Quantum bond vibrations in a C₁₈H₁₂ skeleton with one five-membered ring, two six-membered rings and one seven-membered ring

In a Su–Schrieffer–Heeger model without Coulomb terms, 18 π electrons in all, each of spin ½, move on 18 carbon atoms, bonded along 1–2–3–4–5–6–7–8–9–10–11–12–13–14–1, 3–13, 4–10, 6–18–17–16–15–7. The one-electron matrix h has −t on each of the 21 bonds, and each t is the coordinate of its own untruncated oscillator, with the potential (t − 1)²/κ and the quantum ω. In units of an unstrained bond's hopping, κ = 1 and ω = 0.1. Enclose the ground energy E, counted from the free oscillators' zero-point energy.

Bounds are rounded outwards (lower ones down, upper ones up), and both terms of a bond's energy are rounded so as to lower it. The tables' gaps come from the printed numbers.

At t = 1, det(x + h) = x¹⁸ − 21x¹⁶ + 180x¹⁴ − 2x¹³ − 819x¹² + 26x¹¹ + 2156x¹⁰ − 128x⁹ − 3349x⁸ + 302x⁷ + 2985x⁶ − 354x⁵ − 1400x⁴ + 188x³ + 285x² − 32x − 17. The occupied Hückel levels are −2.473, −2.202, −1.793, −1.481, −1.359, −1.137, −0.921, −0.583, −0.431, which before rounding give −24.759. A Lewis structure that doubles 1–2, 3–4, 5–6, 7–8, 9–10, 11–12, 13–14, 15–16, 17–18, at t = 2, gives E ≤ −9·3 = −27.

At any geometry the electrons' energy is at least −tr|X|, with X = h − μ, and tr|X| ≤ tr(A + XA⁻¹X)/2 for every matrix A > 0. That is quadratic in the t's, so H lies above a set of softened harmonic oscillators. For μ = 0 and a diagonal A, each atom adds −A/2. A bond gains −ct², with c the mean of 1/A on its two atoms, and its ground energy is −c/(1 − κc) + (ω/2)(√(1 − κc) − 1).
A = 2.5, as in McClelland's bound, gives E ≥ −18·1.25 − 21(0.6667 + 0.0113) = −36.738. Better, take A = 2.4 on the twelve atoms with two bonds and 2.8 on the six atoms with three bonds:
seven bonds of type 2–2: c = 5/12, 1 − κc = 7/12, energy −0.7143 − 0.0119
ten bonds of type 2–3: c = 65/168, 1 − κc = 103/168, energy −0.6311 − 0.0109
four bonds of type 3–3: c = 5/14, 1 − κc = 9/14, energy −0.5556 − 0.01
So E ≥ −(12·2.4 + 6·2.8)/2 − 7·0.7262 − 10·0.642 − 4·0.5656 = −36.5658.

From above, relaxing the bonds to t = 1 + κp, with p the bond order, moves the levels to −3.85, −3.48, −2.87, −2.40, −2.23, −1.77, −1.53, −0.97, −0.74, at an elastic cost of 7.476. From the unrounded levels, that determinant gives E ≤ −32.213, and mixing in states with one phonon and one electron–hole pair gives E ≤ −32.303 (30 ms). The unrounded levels' HOMO–LUMO gap goes from 0.663 to 1.116. The tables give upper minus lower bound relative to the upper bound's gain over Hückel, here 7.544. The choice A = |X|, with μ at the Fermi level, makes the inequality exact at one geometry. At the relaxed one its diagonal is 2.15, 2.01, 2.36, 2.43, 1.96, 2.46, 2.42, 2.09, 2.12, 2.38, 2.13, 2.11, 2.39, 2.02, 2.15, 2.18, 2.20, 2.14. The first two rows are worked above, and the last bound is a separate certificate with a full matrix A.
A | E ≥ | gap
a number | −36.738 | 59%
by number of bonds | −36.5658 | 57%
|X| with every t ≈ 1.59 | no bound: the oscillators are unstable | undefined
|X| at the relaxed geometry | no bound: the oscillators are unstable | undefined
optimized (40 ms) | −32.634 | 4.4%

The optimized A leaves frequencies of 0.35 to 0.80 times ω. Against the determinant it loses 0.421, 4.3% of that in the potential's minimum and 95.7% in zero-point energy, while the phonon admixture gains 0.090. Uncertified:
bonds | Hückel p | relaxed t | mean t in the lower bound
1–2 | 0.64 | 1.62 | 1.61
1–14 | 0.67 | 1.69 | 1.68
2–3 | 0.61 | 1.64 | 1.61
3–4 | 0.47 | 1.44 | 1.44
3–13 | 0.49 | 1.48 | 1.48
4–5 | 0.63 | 1.66 | 1.64
4–10 | 0.48 | 1.47 | 1.47
5–6 | 0.56 | 1.54 | 1.53
6–7 | 0.49 | 1.52 | 1.51
6–18 | 0.56 | 1.54 | 1.54
7–8 | 0.53 | 1.50 | 1.48
7–15 | 0.57 | 1.56 | 1.56
8–9 | 0.72 | 1.76 | 1.75
9–10 | 0.54 | 1.52 | 1.50
10–11 | 0.56 | 1.56 | 1.55
11–12 | 0.72 | 1.73 | 1.72
12–13 | 0.55 | 1.54 | 1.54
13–14 | 0.56 | 1.56 | 1.54
15–16 | 0.71 | 1.74 | 1.72
16–17 | 0.61 | 1.57 | 1.57
17–18 | 0.71 | 1.75 | 1.73

one change | range of relaxed t | E ≥, relaxed A | E ≥, optimized A | E ≤ | gap
ω = 0.03 | as above | unstable | −32.344 | −32.241 | 1.4%
ω = 0.3 | as above | unstable | −33.392 | −32.456 | 12%
ω = 0.5 | as above | unstable | −34.091 | −32.584 | 19%
ω = 1 | as above | unstable | −35.689 | −32.842 | 35%
κ = 0.1 | 1.05 to 1.07 | −25.556 | −25.556 | −25.516 | 5.3%
κ = 0.2 | 1.09 to 1.15 | −26.349 | −26.348 | −26.272 | 5.0%
κ = 0.3 | 1.14 to 1.22 | −27.141 | −27.138 | −27.027 | 4.9%
κ = 1.2 | 1.51 to 1.92 | unstable | −34.202 | −33.809 | 4.3%
κ = 1.5 | 1.61 to 2.17 | unstable | −36.570 | −36.072 | 4.4%